Building a superpotential for a power plus a logarithm in two dimensions, one function at a time

In the continuum in two dimensions, H = −∇² + V(r) (ħ = 1, mass ½), with V(r) = r + 0.2 ln r. Bound the lowest level E with m = 0 and with |m| = 2 by factorizing H. Errors are relative to the kinetic energy.

Bounds are rounded outwards (lower ones down, upper ones up). Errors come from the printed numbers, unless stated otherwise.

For m = 0 and any φ(r), let A = d/dr − 1/(2r) + φ. On reduced radial functions H = A†A + L, where L = V + φ′ + φ/r − φ², so E ≥ inf L (Barta), as A†A ≥ 0. If the solution of Au = 0 has a finite norm and energy, it gives the upper bound ⟨L⟩. Maximizing inf L is a convex problem. Of 32 candidate terms, each step adds the one that does best and can be rounded and proved in interval arithmetic, with near ties going to the shorter formula. A few of the others, picked by rank, are compared with it, using unrounded and uncertified optima. The tables give each step's bounds, L at a few radii, and the time to round and prove the lower bound. Errors are measured from the middle of the node count's interval.

1. Alone, √r leaves an error of 26%. Using √(0.2 + r) instead would make it 1.4 times as large, and using a constant instead would make it 3.6 times as large. With φ = 0.8√r, L = 1.2/√r + 0.36r + 0.2 ln r ≥ 1.558, tightest at r ≈ 1.1. Here u = √r exp(−8r^(3/2)/15).
2. Adding r e^(−0.2r) removes 90% of the error. That gain would be 91% as large with r/(25 + r²), under 1% with a constant and under 1% with 1/√r. With φ = 0.22√r + 0.625r e^(−0.2r), L = 0.33/√r + 0.9516r + 0.2 ln r + 1.25e^(−0.2r) − 0.125r e^(−0.2r) − 0.275r^(3/2) e^(−0.2r) − 0.390625r²e^(−0.4r) ≥ 1.708, tightest at r ≈ 0.42 and 1.5. Here u = √r exp(−11r^(3/2)/75 + 15.625e^(−0.2r) + 3.125r e^(−0.2r)).
3. Adding r e^(−2r) removes 37% of the error. That gain would be 90% as large with r/(0.25 + r²), under 1% with √(5 + r) and under 1% with 1/√r. With φ = 0.07√r + 0.77r e^(−0.2r) + 0.18r e^(−2r), L = 0.105/√r + 0.9951r + 0.2 ln r + 1.54e^(−0.2r) − 0.154r e^(−0.2r) − 0.1078r^(3/2) e^(−0.2r) − 0.5929r²e^(−0.4r) + 0.36e^(−2r) − 0.36r e^(−2r) − 0.0252r^(3/2) e^(−2r) − 0.2772r²e^(−2.2r) − 0.0324r²e^(−4r) ≥ 1.714, tightest at r ≈ 0.53.
4. Adding r e^(−0.25r²) removes 48% of the error. That gain would be 96% as large with r/√(4 + r²). With φ = 0.055√r + 0.82r e^(−0.2r) + 0.21r e^(−2r) − 0.0324r e^(−0.25r²), φ′ = 0.0275/√r + 0.164(5 − r)e^(−0.2r) + 0.21(1 − 2r)e^(−2r) + 0.0162(r² − 2)e^(−0.25r²) and L ≥ 1.7189, tightest at r ≈ 0.67 and 1.8.
5. Adding r e^(−0.04r²) removes 59% of the error. That gain would be 68% as large with r/(4 + r²). With φ = 0.09√r + 1.2r e^(−0.2r) + 0.08r e^(−2r) − 0.09r e^(−0.25r²) − 0.2932r e^(−0.04r²), φ′ = 0.045/√r + 0.24(5 − r)e^(−0.2r) + 0.08(1 − 2r)e^(−2r) + 0.045(r² − 2)e^(−0.25r²) + 0.011728(2r² − 25)e^(−0.04r²) and L ≥ 1.7221, tightest at r ≈ 0.23, 0.87 and 2.1.

A validated node count gives 1.7242966 < E < 1.7242967, with a kinetic energy near 0.648.
step | lower | error | upper | error | L(0.08) | L(0.47) | L(1) | L(1.7) | L(3) | time
1 | 1.558 | 26% | 1.7330 | 1.3% | 3.766 | 1.769 | 1.560 | 1.638 | 1.993 | 10 ms
2 | 1.708 | 2.5% | 1.72485 | 0.085% | 1.949 | 1.710 | 1.716 | 1.710 | 1.902 | 50 ms
3 | 1.714 | 1.6% | 1.72518 | 0.14% | 1.723 | 1.714 | 1.714 | 1.721 | 1.937 | 90 ms
4 | 1.7189 | 0.83% | 1.72459 | 0.045% | 1.7238 | 1.7208 | 1.7209 | 1.7191 | 1.8399 | 0.2 s
5 | 1.7221 | 0.34% | 1.724331 | 0.0053% | 1.7461 | 1.7233 | 1.7223 | 1.7233 | 1.7605 | 0.2 s

Refitting without one term multiplies the final unrounded error by ∞ (√r), 7.4 (r e^(−0.2r)), 1.3 (r e^(−2r)), 3.6 (r e^(−0.25r²)) and 2.5 (r e^(−0.04r²)). At step 5 the dual optimum (uncertified), the lowest-energy distribution that these terms can't rule out, puts probabilities 0.15, 0.63 and 0.22 at r ≈ 0.23, 0.95 and 2.1. Its ⟨r⟩ ≈ 1.10 and ⟨V⟩ ≈ 1.08 compare with the true 1.10 and 1.08.

For |m| = 2, L = V + φ′ + 5φ/r − φ².

1. Alone, √r leaves an error of 8.3%. Using √(0.5 + r) instead would make it 1.4 times as large, and using a constant instead would make it 3.3 times as large. With φ = 0.74√r, L = 4.07/√r + 0.4524r + 0.2 ln r ≥ 3.88, tightest at r ≈ 2.4. Here u = r^(5/2) exp(−37r^(3/2)/75).
2. Adding r/(100 + r²) removes 95% of the error. That gain would be 99.5% as large with r e^(−0.01r²). With φ = 0.32√r + 27.54r/(100 + r²), L = 1.76/√r + 0.8976r + 0.2 ln r + 165.24/(100 + r²) − 17.6256r^(3/2)/(100 + r²) − 813.5316r²/(100 + r²)² ≥ 3.9858, tightest at r ≈ 1.8 and 3.6. Here u = r^(5/2) (100 + r²)^(−13.77) exp(−16r^(3/2)/75).
3. Adding r/√(0.25 + r²) removes 75% of the error. That gain would be 80% as large with r e^(−0.25r²). With φ = √r + 2.6r/(100 + r²) − 0.4992r/√(0.25 + r²), L = 5.5/√r + 0.2 ln r − 2.9952/√(0.25 + r²) + 0.9984r^(3/2)/√(0.25 + r²) − 0.24920064r²/(0.25 + r²) + 15.6/(100 + r²) − 5.2r^(3/2)/(100 + r²) + 0.4992r²/(0.25 + r²)^(3/2) + 2.59584r²/((100 + r²)√(0.25 + r²)) − 11.96r²/(100 + r²)² ≥ 3.9899, tightest at r ≈ 1.4 and 2.9.

A validated node count gives 3.99124047 < E < 3.99124048, with a kinetic energy near 1.34.
step | lower | error | upper | error | L(0.8) | L(1.7) | L(2.4) | L(3.3) | L(5) | time
1 | 3.88 | 8.3% | 3.9980 | 0.50% | 4.87 | 4.00 | 3.89 | 3.97 | 4.40 | 10 ms
2 | 3.9858 | 0.41% | 3.991292 | 0.0038% | 4.106 | 3.9861 | 3.9892 | 3.9865 | 4.0408 | 60 ms
3 | 3.9899 | 0.10% | 3.9912489 | 0.00063% | 4.0230 | 3.9904 | 3.9903 | 3.9902 | 4.0024 | 0.2 s

At step 3 the dual optimum (uncertified), the lowest-energy distribution that these terms can't rule out, puts probabilities 0.297 and 0.703 at r ≈ 1.40 and 2.93. Its ⟨r⟩ ≈ 2.48 and ⟨V⟩ ≈ 2.65 compare with the true 2.48 and 2.65.

These factorizations alone put the excitation energy between 2.2655 and 2.2692.